Frustrating spins 1/2 and 1 on an 8-site fragment of the face-centred cubic lattice

Site 1 has spin s = 1; sites 2…8 have spin s = 1/2. H = Σ J Sᵢ·Sⱼ over 12 bonds:
J = 1 on 2–4, 4–5, 4–6, 5–7, 6–7, 6–8
J = −1 on 1–2, 1–3
J = x on 2–3, 3–6, 4–7, 7–8
As x rises from 0, bound the first point x* at which the ground state's total spin changes.

Bounds are rounded outwards (lower ones down, upper ones up), and the intercepts and slopes of the states' lines are rounded up.

Write H = A + xB. For x ≤ 0, Lieb–Mattis applies to the sublattices {1,2,3,5,6} and {4,7,8}, of spins 1 + 4×1/2 = 3 and 3×1/2 = 3/2, so S = 3/2. Let E be the lowest energy with S = 3/2, and F that of the other 4 sectors. Certified diagonalization (<0.1 s) gives, at x = 0:
S | multiplets | energy ≥ | slope ⟨B⟩ ≤
1/2 | 28 | −2.548 | 0.065
3/2 | 34 | −3.501 | 0.761
5/2 | 21 | −3.209 | 0.642
7/2 | 7 | −1.893 | 0.761
9/2 | 1 | 0.499 | 1.001

Split B into solvable pieces, with S(…) summing spins:
  S₃·S(2,6) ≥ −(1/2)×(1 + 1) = −1
  S₇·S(4,8) ≥ −(1/2)×(1 + 1) = −1
So B ≥ −1 − 1 = −2. By Weyl, F ≥ −3.209 − 2x while E's state at x = 0 gives E ≤ −3.5 + 0.761x, so x* ≥ 0.291/2.761 ≥ 0.105.

E and F are concave, so they lie above their chords and below their states' lines ⟨A⟩ + x⟨B⟩. The spin holds while one of E's lines is under F's chords, and has changed once one of F's lines is under E's chords.
x = 2: E ≥ −5.116 with line −1.318 − 1.898x, and F ≥ −5.028 (S = 1/2) with line −1.199 − 1.914x.
  −3.5 + 0.761x minus F's chord is −0.291 at 0 and 3.05 at 2, so x* ≥ 2×0.291/3.341 ≥ 0.17.
x = 1: E ≥ −3.367 with line −2.074 − 1.292x, and F ≥ −3.235 (S = 1/2) with line −1.749 − 1.484x.
  −3.5 + 0.761x minus F's chord is −0.291 at 0 and 0.496 at 1, so x* ≥ 1×0.291/0.787 ≥ 0.36.
x = 0.5: E ≥ −3.2 with line −3.372 + 0.347x, and F ≥ −2.93 (S = 5/2) with line −3.158 + 0.458x.
  [0, 0.5] is safe: at worst, where two of E's lines meet at 0.128/0.414, −3.264 < −3.037.
  −3.372 + 0.347x minus F's chord is −0.2685 at 0.5 and 0.21 at 1, so x* ≥ 0.5 + 0.5×0.2685/0.4785 ≥ 0.78.
x = 0.8: E ≥ −3.192 with line −2.859 − 0.415x, and F ≥ −2.972 (S = 1/2) with line −2.072 − 1.123x.
  [0.5, 0.8] is safe: at worst, where two of E's lines meet at 0.513/0.762, −3.138 < −2.955.
  [0.8, 1] is safe: at worst, at 1, −3.366 < −3.235.
  [1, 2] is safe: at worst, where two of E's lines meet at 0.756/0.606, −3.685 < −3.679.

So S = 3/2 for every x up to 2, and x* is larger, if it exists. Classical spins start to cant near 0.302. Further diagonalization finds a ground state with S = 3/2 at x = 3, 5 and 10.